A one-dimensional cluster A₄B with contact forces

The real line holds four bosons A of mass 4 and one particle B of mass 5. H = Σpᵢ²/2mᵢ + Σgᵢⱼδ(xᵢ − xⱼ) over ten pairs (ħ = 1), where g(AA) = −4 and g(AB) = −1. Is A₄B stable, and where is the bottom E of its spectrum?

Decimal bounds, including those on the margin of stability, are rounded outwards (lower ones down, upper ones up). Percentages come from the printed bounds.

A pair of reduced mass μ has the cusp exp(−κ|x|), with κ = −μg: κ(AA) = 4 × 2 = 8 and κ(AB) = 1 × 20/9 = 20/9. So A₂ is bound at −½ × 8 × 4 = −16 and AB is bound at −½ × 20/9 × 1 = −10/9.

Hall–Post: the internal kinetic energy is the sum of the pairs' relative ones with weights (mᵢ + mⱼ)/21, and each weight divides that pair's energy. That gives E ≥ −6 × 16/(8/21) − 4 × (10/9)/(3/7) = −7084/27 ≥ −262.3704.

Barta: E is at least the least Hψ/ψ of any positive ψ. The product ψ of the ten cusps cancels every δ, and decays in each gap at the rate a = Σκ of the pairs spanning it. With vᵢ = −∂ᵢ ln ψ/mᵢ, the three orderings up to reflection have
ordering | a | v | Hψ/ψ = −Σ½mv² | probability
AAAAB | 236/9, 328/9, 92/3, 80/9 | −59/9, −23/9, 13/9, 49/9, 16/9 | −6962/81 − 1058/81 − 338/81 − 4802/81 − 640/81 = −4600/27 | 0.6749
AAABA | 236/9, 328/9, 92/3, 236/9 | −59/9, −23/9, 13/9, 8/9, 59/9 | −6962/81 − 1058/81 − 338/81 − 160/81 − 6962/81 = −1720/9 | 0.2288
AABAA | 236/9, 328/9, 328/9, 236/9 | −59/9, −23/9, 0, 23/9, 59/9 | −6962/81 − 1058/81 − 1058/81 − 6962/81 = −16040/81 | 0.0963
The least value, in AABAA, proves E ≥ −16040/81 ≥ −198.0247. The probabilities go as 1/Πa, halved for AABAA with no separate mirror image, and averaging with their unrounded values gives E ≤ −1600/9 ≤ −177.7777.

The v need not be a gradient. Squaring ∂ᵢ + mᵢvᵢ proves E ≥ −max Σ½mv² whenever the separation speeds of two neighbours, before and after their exchange, add up to at least −2g: 8 for AA and 2 for AB. The optimum rounds to this, with v reversed and negated in mirror images.
ordering | v | Σ½mv²
AAAAB | −6.75, −2.75, 1.25, 5.25, 2.4 | 178.9
AAABA | −6.52, −2.52, 1.48, 1.2, 6.05 | 178.9074
AABAA | −6.28, −2.28, 0, 2.28, 6.28 | 178.5472
In AAAAB, for instance, AA has 2 × 4 = 8 and AB has −2.85 + 4.85 = 2 with AAABA. Hence E ≥ −178.9074.

For an upper bound, let the rate in a gap depend freely on the two groups that it separates: a = 26.2 for A–A₃B, 11.3 for B–A₄, 36.8 for A₂–A₂B and 31.9 for AB–A₃.
ordering | probability | v | Σ½mv² | contacts Σga
AAAAB | 0.6180 | −6.55, −2.65, 1.225, 5.15, 2.26 | 168.7 | −104.8 − 147.2 − 127.6 − 11.3 = −390.9
AAABA | 0.2665 | −6.55, −2.65, 1.225, 1.14, 6.55 | 191.9 | −104.8 − 147.2 − 31.9 − 26.2 = −310.1
AABAA | 0.1155 | −6.55, −2.65, 0, 2.65, 6.55 | 199.7 | −104.8 − 36.8 − 36.8 − 104.8 = −283.2
The unrounded entries give E ≤ −178.4792, and sums of 3, 8 and 24 such functions, with identical particles told apart and then symmetrized, give −178.5820, −178.6409 and −178.6630 (7.8 s).

Against E ≤ −178.6630, relative gaps are 47% for Hall–Post, 11% for Barta and 0.11% for the unrounded v, whose bound is −178.8572 (60 ms). Uncertified, the optimum's multipliers (and the trial state) give probability 0.584 (0.602) to AAAAB, 0.289 (0.277) to AAABA and 0.127 (0.121) to AABAA, while ⟨δ⟩ is 13.59 (13.59) for AA and 7.86 (7.80) for AB.

The same bound on the fragments gives thresholds of −160 for B + A₄, at least −74.5198 for A + A₃B, −586/9 for AB + A₃ and at least −36.6061 for A₂ + A₂B. So A₄B is stable, by at least 18.6630 and at most 18.8572, against B + A₄.